Consistent marginals for the spin-3/2 Heisenberg asymmetric sawtooth chain

Each cell n ∈ ℤ has spins aₙ and bₙ of length 3/2 (ħ = 1), and

H = Σₙ [aₙ·bₙ + 0.5 bₙ·aₙ₊₁ + 2 aₙ·aₙ₊₁].

Bound the ground-state energy per cell, e, by requiring a cluster's density matrix to look translation invariant.

Gaps and percentages come from the printed, rounded numbers. A tiny safety margin can put a bound just below a level that is a round number.

On the consecutive sites a₁, b₁, a₂, b₂, a₃ (written a₁…a₃), sharing each term equally among its copies gives

K = (1/2) (a₁·b₁ + a₂·b₂) + (1/4) (b₁·a₂ + b₂·a₃) + a₁·a₂ + a₂·a₃,

whose translates add up to H. The lowest sectors of K begin at −7.145 for total spin ½ (20 multiplets), −7.349 for 3/2 (34) and −7.158 for 5/2 (36). So e ≥ −7.349 (bounds are verified and rounded outwards). Averaged over translations, the true state has the same reduced density matrix (marginal) on a₁b₁a₂ and a₂b₂a₃, and minimizing ⟨K⟩ under that condition raises the bound to −7.12501. To see what matters, each row below requires one more operator to have the same mean on all its copies in the cluster. Each was picked for its gain and simplicity, from up to 13 tried at that step.

operator | copies' means in the previous optimal density matrix | e ≥ | part of the full gain so far
aₙ·bₙ | −3.17, −2.19 | −7.184 | 74%
bₙ·aₙ₊₁ | 1.65, 2.23 | −7.12501 | 100%

The multipliers of these conditions add terms that cancel between translates. Rounded, they give the certificate

K′ = a₂·b₂ + 0.5 b₂·a₃ + a₁·a₂ + a₂·a₃.

The cluster also holds b₁, which this operator leaves free but the sectors count. The lowest sectors of K′ begin at −7.12500 for total spin ½, −7.12500 for 3/2, −7.12500 for 5/2, −7.12500 for 7/2 and −7.12500 for 9/2. So e ≥ −7.12501.

Matrix-product states of bond dimension χ give e ≤ −6.656 (χ = 2), −6.832 (χ = 4), −6.862 (χ = 8), −6.870 (χ = 16) and −6.873 (χ = 32). The best product state found has −5.625, so the correlation energy is about 1.248. The table's three lower bounds impose no condition, equal means for the terms of H, and equal marginals. The gap from the third to −6.873 is given relative to the correlation energy.

best cluster tried of each length | states | no condition | terms of H | marginals | gap | time
a₁b₁a₂ | 64 | −8.161 | −8.161 | −8.161 | 103% | 0.05 s
a₁…b₂ | 256 | −8.186 | −8.161 | −8.161 | 103% | 0.09 s
a₁…a₃ | 1024 | −7.349 | −7.12501 | −7.12501 | 20% | 0.2 s
b₁…a₄ | 4096 | −8.087 | −7.118 | −7.090 | 17% | 0.7 s

Hence −7.090 ≤ e ≤ −6.873. The lower bound comes from the marginals on b₁…a₄, by a separate certificate that is not printed. On b₁…a₄, operators outside H close 11% of the gap left at −7.118.

uncertified mean | optimum on 5 spins | on 6 | trial state
aₙ·bₙ | −2.750 | −2.600 | −2.644
bₙ·aₙ₊₁ | 2.250 | 1.938 | 2.016
aₙ·aₙ₊₁ | −2.750 | −2.729 | −2.619

The optimum has entropy 2.00 bits on a₁…a₃ but 2.86 on a₁b₁a₂, a drop that no translation-invariant state can have. On b₁…a₄ the drop is 0.45 bits.

With coefficient g on O = aₙ·aₙ₊₁, equal marginals within b₁…a₄ and freshly optimized trial states with χ ≤ 16 give:

g | e ≥ | e ≤ | product state | gap | ⟨O⟩ at the optimum | in the trial state
0.5 | −3.750001 | −3.749999 | −2.531250 | 0.00016% | 0.000 | 0.000
1 | −4.512 | −4.417 | −3.375 | 9.1% | −2.284 | −2.111
2 | −7.090 | −6.870 | −5.625 | 18% | −2.729 | −2.618
3 | −9.879 | −9.547 | −7.875 | 20% | −2.833 | −2.717
4 | −12.738 | −12.286 | −10.125 | 21% | −2.882 | −2.756